Ranking 4 shapes of H₈⁷⁺

Shape I: Sites 1–8 are fixed at (0,0,1), (0,1,0), (0,2,1), (1,0,0), (1,2,0), (2,0,1), (2,1,0) and (2,2,1), in units of 1.8/√2.
Shape II: Sites 1–8 are fixed at (0,1,0), (1,0,0), (1,0,2), (1,1,1), (2,0,1), (2,1,2), (2,2,1) and (3,1,1), in units of 1.8/√2.
Shape III: Sites 1–8 are fixed at (0,0,0), (0,1,1), (0,1,3), (1,0,1), (1,0,3), (1,1,2), (1,2,3) and (2,1,3), in units of 1.8/√2.
Shape IV: Sites 1–8 are fixed at (0,1,1), (1,0,1), (1,2,1), (2,0,0), (2,1,1), (2,2,2), (3,1,0) and (3,1,2), in units of 1.8/√2.
Each site holds a proton. An electron in ℝ³ has H = −½Δ − Σ Zᵢ/rᵢ in atomic units, Zᵢ being the 8 charges and rᵢ its distances to them. How do I, II, III and IV rank by the ground energy E, and by E + U with the nuclear repulsion U?

Bounds are rounded outwards (lower ones down, upper ones up). Differences and the percentage come from the printed bounds.

First, each one's point group, its repulsion, and the upper bound from an atomic orbital exp(−Zᵢrᵢ) on the best site:
I (C₄v): U = 12/1.8 + 6/√6.48 + 8/√9.72 + 2/3.6 is in [12.145246, 12.145247]. Site 2 feels the potential 4/1.8 + 1/2.55 + 2/3.12 ≈ 3.26, and gives E ≤ −3.57.
II (C₁): U = 15/1.8 + 3/√6.48 + 8/√9.72 + 1/3.6 + 1/√16.2 is in [12.604075, 12.604076]. Site 4 feels the potential 6/1.8 + 1/2.55 ≈ 3.73, and gives E ≤ −3.96.
III (Cs): U = 13/1.8 + 4/√6.48 + 5/√9.72 + 2/3.6 + 2/√16.2 + 2/√22.68 is in [11.869741, 11.869742]. Site 6 feels the potential 6/1.8 + 1/3.12 ≈ 3.65, and gives E ≤ −3.89.
IV (C₂): U = 12/1.8 + 3/√6.48 + 10/√9.72 + 1/3.6 + 2/√16.2 is in [11.827361, 11.827362]. Site 5 feels the potential 6/1.8 + 1/2.55 ≈ 3.73, and gives E ≤ −3.96.

By Lieb's monotonicity theorem, E can't fall if none of the 28 distances shrinks. No matching of equal nuclei does that for any two of I, II, III and IV.

Write E = −k²/2. Relative to −½Δ + k²/2, each k/rᵢ has the eigenvalue 1/n on the nth shell of Sturmians (hydrogen orbitals with exponent k) about its site. Raising these to 1/(N+1) past shell N can only strengthen the attraction, and dropping them only weaken it, so finite matrices enclose E (Birman–Schwinger). The table has these enclosures, and how many of the 6 pairs they order.
N | I | II | III | IV | by E | by E+U | time
2 | [−5.73, −2.40] | [−5.79, −2.57] | [−5.75, −2.41] | [−5.74, −2.34] | 0 | 0 | 70 ms
4 | [−4.29, −3.84] | [−4.51, −4.05] | [−4.33, −3.74] | [−4.27, −3.77] | 0 | 1 | 0.1 s
7 | [−4.215, −4.187] | [−4.436, −4.409] | [−4.208, −4.159] | [−4.201, −4.173] | 3 | 6 | 0.9 s

N = 7 leaves open I/III, I/IV, III/IV in E. The ground state is invariant under its point group, and the same shells give a floor ρ under the second invariant level. So an invariant Gaussian trial function with variance σ² has Temple's E ≥ ⟨H⟩ − σ²/(ρ − ⟨H⟩).
I: 164 functions (11 s) give E ≤ ⟨H⟩ ≤ −4.2052099 and σ² ≤ 6.21×10⁻⁵; with ρ = −3.18, E(I) ≥ −4.2052099 − 6.21×10⁻⁵/1.0252099 ≥ −4.205271.
III: 503 functions (27 s) give E ≤ ⟨H⟩ ≤ −4.1958432 and σ² ≤ 4.82×10⁻⁵; with ρ = −3.61, E(III) ≥ −4.1958432 − 4.82×10⁻⁵/0.5858432 ≥ −4.195926.
IV: 477 functions (27 s) give E ≤ ⟨H⟩ ≤ −4.1901664 and σ² ≤ 4.31×10⁻⁵; with ρ = −3.46, E(IV) ≥ −4.1901664 − 4.31×10⁻⁵/0.7301664 ≥ −4.190226.

With the best bounds above, the differences in E are I − II in [0.203, 0.231], III − I in [0.00928, 0.00943] and IV − III in [0.00561, 0.00576]. So II < I < III < IV. The widest enclosure is 12% of the least difference between II and IV, 0.218774. The single orbitals wrongly put III below I, IV below I and IV below III. The differences in E + U are III − IV in [0.03661, 0.03677], I − III in [0.26607, 0.26623] and II − I in [0.228, 0.256]. So IV < III < I < II.